A lower bound from an effective Hamiltonian: one C–S σ bond and one unpaired electron of the radical [CH2]S[SiH3] with its C–S bond stretched to 2.25 Å

The radical CH₅SSi (SMILES [CH2]S[SiH3]), with its C–S bond stretched from 1.70 to 2.25 Å. We keep 3 electrons in 3 localized ROHF/cc-pVDZ orbitals of the doublet, and freeze the other 38. Filled in the mean field: 1 = σ(C–S). Half filled: 2 = p(C). Empty: 3 = σ*(C–S).
H = Σ h_pq E_pq + ½ Σ (pq|rs) (E_pq E_rs − δ_qr E_ps), where E_pq = a†_p↑ a_q↑ + a†_p↓ a_q↓. It is defined by these rounded integrals, in millihartree, with h_pq = h_qp and (pq|rs) = (qp|rs) = (rs|pq). Any others are small, and are set to zero.
h11 = −1336, h22 = −1132, h33 = −1003, h12 = −26, h13 = −146, h23 = −5
(11|11) = 474, (11|22) = 374, (11|33) = 449, (22|22) = 554, (22|33) = 412, (33|33) = 471
(12|12) = 21, (13|13) = 133, (23|23) = 23
(11|12) = 2, (11|13) = 25, (11|23) = 9, (22|12) = 24, (22|13) = 130, (22|23) = −8, (33|12) = 2, (33|13) = 54, (33|23) = 1
(12|13) = 13, (12|23) = 18, (13|23) = −10

The aim is a lower bound on the lowest doublet level from a small matrix. The search is for the few configurations that have to be treated exactly. The exact low levels and their states were computed first, by diagonalization. No proof relies on them, but they were used to pose the problem, and help to choose where to start, which bounds to try or keep and when to stop. A ket such as |udu⟩ is the normalized, spin-adapted configuration with those occupations n1, n2, …, where u and d are single electrons that raise and lower the running spin by ½ (Condon–Shortley phases, creators in orbital order). Numbers are shown rounded, so 0.00 need not be exactly zero, and bounds are rounded outwards. Any number whose inputs aren't all shown comes from unrounded values, and a list of the lowest or largest may stop within a tie.

Setting up
E₁ ≤ E₂ ≤ … are the levels of H on the 8 doublet configurations of 3 electrons.
Measure energies from ⟨2u0|H|2u0⟩ = 2h11 + h22 + (11|11) + 2(11|22) − (12|12) = −2·1336 − 1132 + 474 + 2·374 − 21 = −2603. The mean field of |2u0⟩, F_pq = h_pq + Σ_r n_r [(pq|rr) − ½(pr|rq)], has F11 = −498.5, F22 = −128, F33 = 162.5 and F12 = −12, with the rest at most 4 in size.
The lowest diagonal energies:
  |2u0⟩ at 0
  ⟨20u|H|20u⟩ = F33 − F22 + ½(22|22) − (22|33) + ½(23|23) = 162.5 + 128 + ½·554 − 412 + ½·23 = 167 (p(C) → σ*)
  ⟨u20|H|u20⟩ = F22 − F11 + ½(22|22) − (11|22) + ½(12|12) = −128 + 498.5 + ½·554 − 374 + ½·21 = 284 (σ → p(C))
  ⟨udu|H|udu⟩ = F33 − F11 − (11|33) + 1.5(12|12) + ½(13|13) = 162.5 + 498.5 − 449 + 1.5·21 + ½·133 = 310 (σ → σ*)
  |uud⟩ at 424

Round 1
Gershgorin's theorem, with positive weights w, comes from a square (w_g c_f ± w_f c_g)² in the amplitudes of each two coupled configurations. Outside a chosen model space, it puts H above the diagonal matrix G_f = H_ff − R_f/w_f, with R_f = Σ |H_fg| w_g over the others outside. If the model space has m configurations, then by min-max level m + 1 is at least the lowest row G_f.
Take |2u0⟩ as the model space. Equal weights give:
  |20u⟩: 167 − (67 to |u02⟩ + 24.04 to |udu⟩ + 21 to |02u⟩ + 43.25 to 3 others) = 11.7
  |u20⟩: 284 − (96 to |02u⟩ + 23 to |u02⟩ + 21 to |udu⟩ + 33 to 3 others) = 111
  |udu⟩: 310 − (95 to |uud⟩ + 40 to |0u2⟩ + 24 to |20u⟩ + 41 to 3 others) = 110
The other four rows are at least 265. So E₂ ≥ 11. Ten targets for unequal weights were also tried in the fold below, but gain little or nothing. Solving numerically puts the best energy e for the fold below near −30. For comparison, first take e = 0.
Let i and j run over a model space, and on the span of the other configurations let H be at least a diagonal matrix with entries b_f > e. Completing the square in their amplitudes folds them into the effective Hamiltonian M_ij = H_ij − Σ_f H_if H_fj/(b_f − e) (Löwdin's partitioning). As H − e has no more negative eigenvalues than M − e, and M falls as e rises, level k is at least the lesser of e and M's k-th eigenvalue.
Fold into |2u0⟩, with b_f = G_f and e = 0. The largest terms:
  |uud⟩: coupling −11; H_ff = 424, b_f − e = 265
  |udu⟩: coupling 19; H_ff = 310, b_f − e = 110
  |02u⟩: coupling −13; H_ff = 691, b_f − e = 525
  |0u2⟩: coupling 133; H_ff = 737, b_f − e = 626
Then:
  M11 = 0 − 133²/626 − 19²/110 − 11²/265 − … = −32.64
So E₁ ≥ −32.7. As e falls from 0, M rises at the rate Σ H_1f²/(b_f − e)² = 0.078 at first, so the two meet below −33/1.08 = −30, rounded up.
Fold into |2u0⟩, with b_f = G_f and e = −30. The largest terms:
  |uud⟩: coupling −11; H_ff = 424, b_f − e = 295
  |udu⟩: coupling 19; H_ff = 310, b_f − e = 140
  |02u⟩: coupling −13; H_ff = 691, b_f − e = 555
  |0u2⟩: coupling 133; H_ff = 737, b_f − e = 656
Then:
  M11 = 0 − 133²/656 − 19²/140 − 11²/295 − … = −30.55
So E₁ ≥ −30.6.
A configuration with the coupling v to M's eigenvector costs the bound v²/(b_f − e), against a second-order estimate of v²/(H_ff − e). Moving it into the model space should save about the difference, but moving in a low configuration may instead raise every b_f.
Candidates:
  |20u⟩: H_ff = 167, v = 0, cost 0, estimate 0
  |udu⟩: H_ff = 310, v = 19, cost 2.6, estimate 1.1
  |0u2⟩: H_ff = 737, v = 133, cost 27, estimate 23
Moving in each one, with a new scan of the targets for each, but keeping equal weights where they do nearly as well:
  |20u⟩, with equal weights: E₁ ≥ −29.73
  |udu⟩, with equal weights: E₁ ≥ −29.29
  |0u2⟩, with t = 100: E₁ ≥ −27.69

Round 2
Take |2u0⟩ and |0u2⟩ as the model space. To reach a target t, start at w = 1 and keep raising each weight to the first whole number above R_f/(H_ff − t).
Take the target t = 100. One row falls short, needing 142/67 = 2.1 for |20u⟩. The weights settle at 3 for |20u⟩; 2 for |u20⟩ and |udu⟩; 1 elsewhere. For example:
  |20u⟩: 167 − (67 to |u02⟩ + 24·2 to |udu⟩ + 69 to 3 others)/3 = 106
Fold into |2u0⟩ and |0u2⟩, with b_f = G_f and e = −27.69. The largest terms:
  |20u⟩: couplings 0, −13; H_ff = 167, b_f − e = 133
  |uud⟩: couplings −11, −24; H_ff = 424, b_f − e = 193
  |udu⟩: couplings 19, −40; H_ff = 310, b_f − e = 223
  |u02⟩: couplings 10, −12; H_ff = 497, b_f − e = 224
  |02u⟩: couplings −13, 12; H_ff = 691, b_f − e = 419
Then:
  M11 = 0 − 19²/223 − 11²/193 − 10²/224 − … = −3.11
  M22 = 737 − 40²/223 − 24²/193 − 13²/133 − … = 724.10
  M12 = 133 + 19·40/223 − 11·24/193 + 10·12/224 + … = 135.90
M's lower triangle:
  |2u0⟩: −3.11
  |0u2⟩: 135.90, 724.10
Its eigenvalues are −27.68 and 748.67. So E₁ ≥ −27.69.
The eigenvector for E₁ is (0.98, −0.18). Candidates:
  |20u⟩: H_ff = 167, v = 2.3, cost 0.040, estimate 0.027
  |udu⟩: H_ff = 310, v = 26, cost 3.0, estimate 2.0
  |u02⟩: H_ff = 497, v = 12, cost 0.64, estimate 0.27
Moving in each one, with a new scan of the targets for each, but keeping equal weights where they do nearly as well:
  |20u⟩, with t = 0.7 H_ff − 10: E₁ ≥ −27.15
  |udu⟩, with equal weights: E₁ ≥ −26.92
  |u02⟩, with t = 0.8 H_ff − 60: E₁ ≥ −27.26

Round 3
Take |2u0⟩, |0u2⟩ and |udu⟩ as the model space. Equal weights give:
  |20u⟩: 167 − (67 to |u02⟩ + 21 to |02u⟩ + 30.25 to 2 others) = 48.75
  |u20⟩: 284 − (96 to |02u⟩ + 23 to |u02⟩ + 23 to 2 others) = 142
  |uud⟩: 424 − (12 to |20u⟩ + 12 to |02u⟩ + 15 to 2 others) = 385
  |u02⟩: 497 − (67 to |20u⟩ + 23 to |u20⟩ + 28 to 2 others) = 379
  |02u⟩: 691 − (96 to |u20⟩ + 21 to |20u⟩ + 30 to 2 others) = 544
So E₄ ≥ 48.
Fold into |2u0⟩, |0u2⟩ and |udu⟩, with b_f = G_f and e = −26.92. The largest terms:
  |20u⟩: couplings 0, −13, −24; H_ff = 167, b_f − e = 76
  |u20⟩: couplings 0, 10, 21; H_ff = 284, b_f − e = 169
  |uud⟩: couplings −11, −24, 95; H_ff = 424, b_f − e = 412
  |u02⟩: couplings 10, −12, −13; H_ff = 497, b_f − e = 406
  |02u⟩: couplings −13, 12, 7.1; H_ff = 691, b_f − e = 571
Then:
  M11 = 0 − 13²/571 − 11²/412 − 10²/406 = −0.84
  M22 = 737 − 13²/76 − 24²/412 − 10²/169 − … = 732.11
  M33 = 310 − 95²/412 − 24²/76 − 21²/169 − … = 277.17
  M13 = 19.09 + 11·95.3/412 + 10·13/406 + 13·7.1/571 = 22.12
  M23 = −39.60 + 24·95/412 − 13·24/76 − 10·21/169 + … = −39.84
M's lower triangle:
  |2u0⟩: −0.837
  |0u2⟩: 132.913, 732.11
  |udu⟩: 22.12, −39.84, 277.17
Its eigenvalues are −26.915, 277.28 and 758.08. So E₁ ≥ −26.92.

A trial state for E₁
Let ψ be the normalized lowest state in a trial space of selected configurations, with the mean μ (an upper bound), the residual r = (H − μ)ψ and the variance σ² = |r|². Select |2u0⟩, |0u2⟩ and |udu⟩. Then μ = −25.2 and σ² = 623. Here ψ = 0.98|2u0⟩ − 0.18|0u2⟩ − 0.08|udu⟩.
The largest |r| are 15 on |02u⟩, 14 on |uud⟩ and 13 on |u02⟩. Add all above 10, which takes the trial space from three to six configurations. Then μ = −26.3 and σ² = 18.2.

Result
So E₁ lies in [−26.92, −26.3], a window of 0.62. Diagonalization gives E₁ = −26.410 and E₂ = 143 (computed).

A second case: 3 electrons in 3 orbitals of the radical [CH2]S[SiH3] with its C–S bond stretched to 3.75 Å

The radical CH₅SSi (SMILES [CH2]S[SiH3]), with its C–S bond stretched from 1.70 to 3.75 Å. We keep 3 electrons in 3 localized ROHF/cc-pVDZ orbitals of the doublet, and freeze the other 38. Filled in the mean field: 1 = sp(C). Half filled: 2 = p(S). Empty: 3 = p(C).
Now H has these integrals:
h11 = −1194, h22 = −755, h33 = −1026, h12 = 15, h13 = 5, h23 = 6
(11|11) = 615, (11|22) = 170, (11|33) = 528, (22|22) = 463, (22|33) = 146, (33|33) = 610
(12|12) = 5, (13|13) = 61, (23|23) = 1
(11|12) = −35, (11|13) = −1, (11|23) = −3, (22|12) = 20, (22|13) = −4, (22|23) = 4, (33|12) = −32, (33|13) = −1, (33|23) = −4
(12|13) = −1, (12|23) = 1, (13|23) = −5

The aim is a lower bound on the lowest doublet level from a small matrix. The search is for the few configurations that have to be treated exactly. Again the exact levels and states were used to pose the problem, and help to choose where to start, which bounds to try or keep and when to stop.

Setting up
E₁ ≤ E₂ ≤ … are the levels of H on the 8 doublet configurations of 3 electrons.
Measure energies from ⟨2u0|H|2u0⟩ = 2h11 + h22 + (11|11) + 2(11|22) − (12|12) = −2·1194 − 755 + 615 + 2·170 − 5 = −2193. The mean field of |2u0⟩ has F11 = −411.5, F22 = −188.5, F33 = 114.5 and F12 = −10, with the rest at most 3 in size.
The lowest diagonal energies:
  |2u0⟩ at 0
  ⟨udu|H|udu⟩ = F33 − F11 − (11|33) + 1.5(12|12) + ½(13|13) = 114.5 + 411.5 − 528 + 1.5·5 + ½·61 = 36 (sp(C) → p(C))
  ⟨uud|H|uud⟩ = F33 − F11 − (11|33) − ½(12|12) + 1.5(13|13) + (23|23) = 114.5 + 411.5 − 528 − ½·5 + 1.5·61 + 1 = 88
  ⟨u20|H|u20⟩ = F22 − F11 + ½(22|22) − (11|22) + ½(12|12) = −188.5 + 411.5 + ½·463 − 170 + ½·5 = 287 (sp(C) → p(S))
  |0u2⟩ at 287, |20u⟩ at 389

Round 1
Take |2u0⟩ as the model space.
Take the target t = −20, the best for the fold below of ten that were tried, each raised by bisection as far as limited weights allow. One row falls short, needing 138/56 = 2.5 for |udu⟩. The weights settle at 5 for |udu⟩; 3 for |uud⟩; 1 elsewhere. For example:
  |udu⟩: 36 − (52·3 to |uud⟩ + 70 to |20u⟩ + 16 to 4 others)/5 = −12
Fold into |2u0⟩, with b_f = G_f and e = −16.1. This e is a round value near the best one, which was found numerically. The largest terms:
  |20u⟩: coupling 1; H_ff = 389, b_f − e = 27
  |udu⟩: coupling 1.4; H_ff = 36, b_f − e = 3.7
  |u02⟩: coupling 5; H_ff = 552, b_f − e = 512
  |0u2⟩: coupling 61; H_ff = 287, b_f − e = 240
Then:
  M11 = 0 − 61²/240 − 1.4²/3.7 − 5²/512 − … = −16.15
So E₁ ≥ −16.15.
Candidates:
  |uud⟩: H_ff = 88, v = 0, cost 0, estimate 0
  |udu⟩: H_ff = 36, v = 1.4, cost 0.55, estimate 0.038
  |0u2⟩: H_ff = 287, v = 61, cost 16, estimate 12
Moving in each one, with a new scan of the targets for each:
  |uud⟩, with t = 10: E₁ ≥ −15.91
  |udu⟩, with t = 0.9 H_ff − 10: E₁ ≥ −14.86
  |0u2⟩, with t = −20: E₁ ≥ −14.11

Round 2
Take |2u0⟩ and |0u2⟩ as the model space.
Take the target t = −20. One row falls short, needing 138/56 = 2.5 for |udu⟩. The weights settle at 5 for |udu⟩; 3 for |uud⟩; 1 elsewhere. For example:
  |udu⟩: 36 − (52·3 to |uud⟩ + 70 to |20u⟩ + 16 to 3 others)/5 = −12
Fold into |2u0⟩ and |0u2⟩, with b_f = G_f and e = −14.11. The largest terms:
  |u20⟩: couplings 0, 5; H_ff = 287, b_f − e = 238
  |uud⟩: couplings 0, 1.2; H_ff = 88, b_f − e = 8.6
  |udu⟩: couplings 1.4, −0.71; H_ff = 36, b_f − e = 1.8
  |u02⟩: couplings 5, −44; H_ff = 552, b_f − e = 554
  |02u⟩: couplings 1, −6; H_ff = 411, b_f − e = 358
Then:
  M11 = 0 − 1.4²/1.8 − 5²/554 − 1²/26 − … = −1.19
  M22 = 287 − 44²/554 − 0.71²/1.8 − 1.2²/8.6 − … = 282.81
  M12 = 61 + 1.4·0.71/1.8 + 5·44/554 − 1/26 + … = 61.92
M's lower triangle:
  |2u0⟩: −1.19
  |0u2⟩: 61.924, 282.811
Its eigenvalues are −14.10 and 295.73. So E₁ ≥ −14.11.
The eigenvector for E₁ is (0.98, −0.20). Candidates:
  |20u⟩: H_ff = 389, v = 0.77, cost 0.023, estimate 0.001
  |uud⟩: H_ff = 88, v = −0.25, cost 0.007, estimate 0.001
  |udu⟩: H_ff = 36, v = 1.53, cost 1.3, estimate 0.047
Moving in each one, with a new scan of the targets for each:
  |20u⟩, with t = 0: E₁ ≥ −13.73
  |uud⟩, with t = 10: E₁ ≥ −14.10
  |udu⟩, with t = 80: E₁ ≥ −13.20

Round 3
Take |2u0⟩, |0u2⟩ and |udu⟩ as the model space.
Take the target t = 80. One row falls short, needing 21/8 = 2.6 for |uud⟩. The weights settle at 3 for |uud⟩; 1 elsewhere. For example:
  |uud⟩: 88 − (8.6 to |u20⟩ + 6.1 to |20u⟩ + 6.1 to |02u⟩)/3 = 81
Fold into |2u0⟩, |0u2⟩ and |udu⟩, with b_f = G_f and e = −13.2. The largest terms:
  |20u⟩: couplings 1, 1, −70; H_ff = 389, b_f − e = 375
  |u20⟩: couplings 0, 5, −6.4; H_ff = 287, b_f − e = 268
  |uud⟩: couplings 0, 1.2, 52; H_ff = 88, b_f − e = 94
  |u02⟩: couplings 5, −44, 1.4; H_ff = 552, b_f − e = 560
  |02u⟩: couplings 1, −6, 7.8; H_ff = 411, b_f − e = 396
Then:
  M11 = 0 − 5²/560 − 1²/375 − 1²/396 = −0.05
  M22 = 287 − 44²/560 − 5²/268 − 6²/396 − … = 283.34
  M33 = 36 − 52²/94 − 70²/375 − 7.8²/396 − … = −6.03
  M12 = 61 + 5·44/560 + 6/396 − 1/375 = 61.41
  M13 = 1.414 + 70/375 − 7.8/396 − 5·1.4/560 = 1.57
M's lower triangle:
  |2u0⟩: −0.05
  |0u2⟩: 61.41, 283.34
  |udu⟩: 1.57, −0.85, −6.03
Its eigenvalues are −13.19, −5.62 and 296.08. So E₁ ≥ −13.2.

A trial state for E₁
Select |2u0⟩, |0u2⟩ and |udu⟩. Then μ = −12.48 and σ² = 203. Here ψ = 0.98|2u0⟩ − 0.20|0u2⟩ − 0.03|udu⟩.
The largest |r| are 14 on |u02⟩, 3.0 on |20u⟩ and 1.9 on |02u⟩. Add all above 10, which takes the trial space from three to four configurations. Then μ = −12.808 and σ² = 17.0.

Result
So E₁ lies in [−13.2, −12.8], a window of 0.4. Diagonalization gives E₁ = −13.1168 and E₂ = −7 (computed).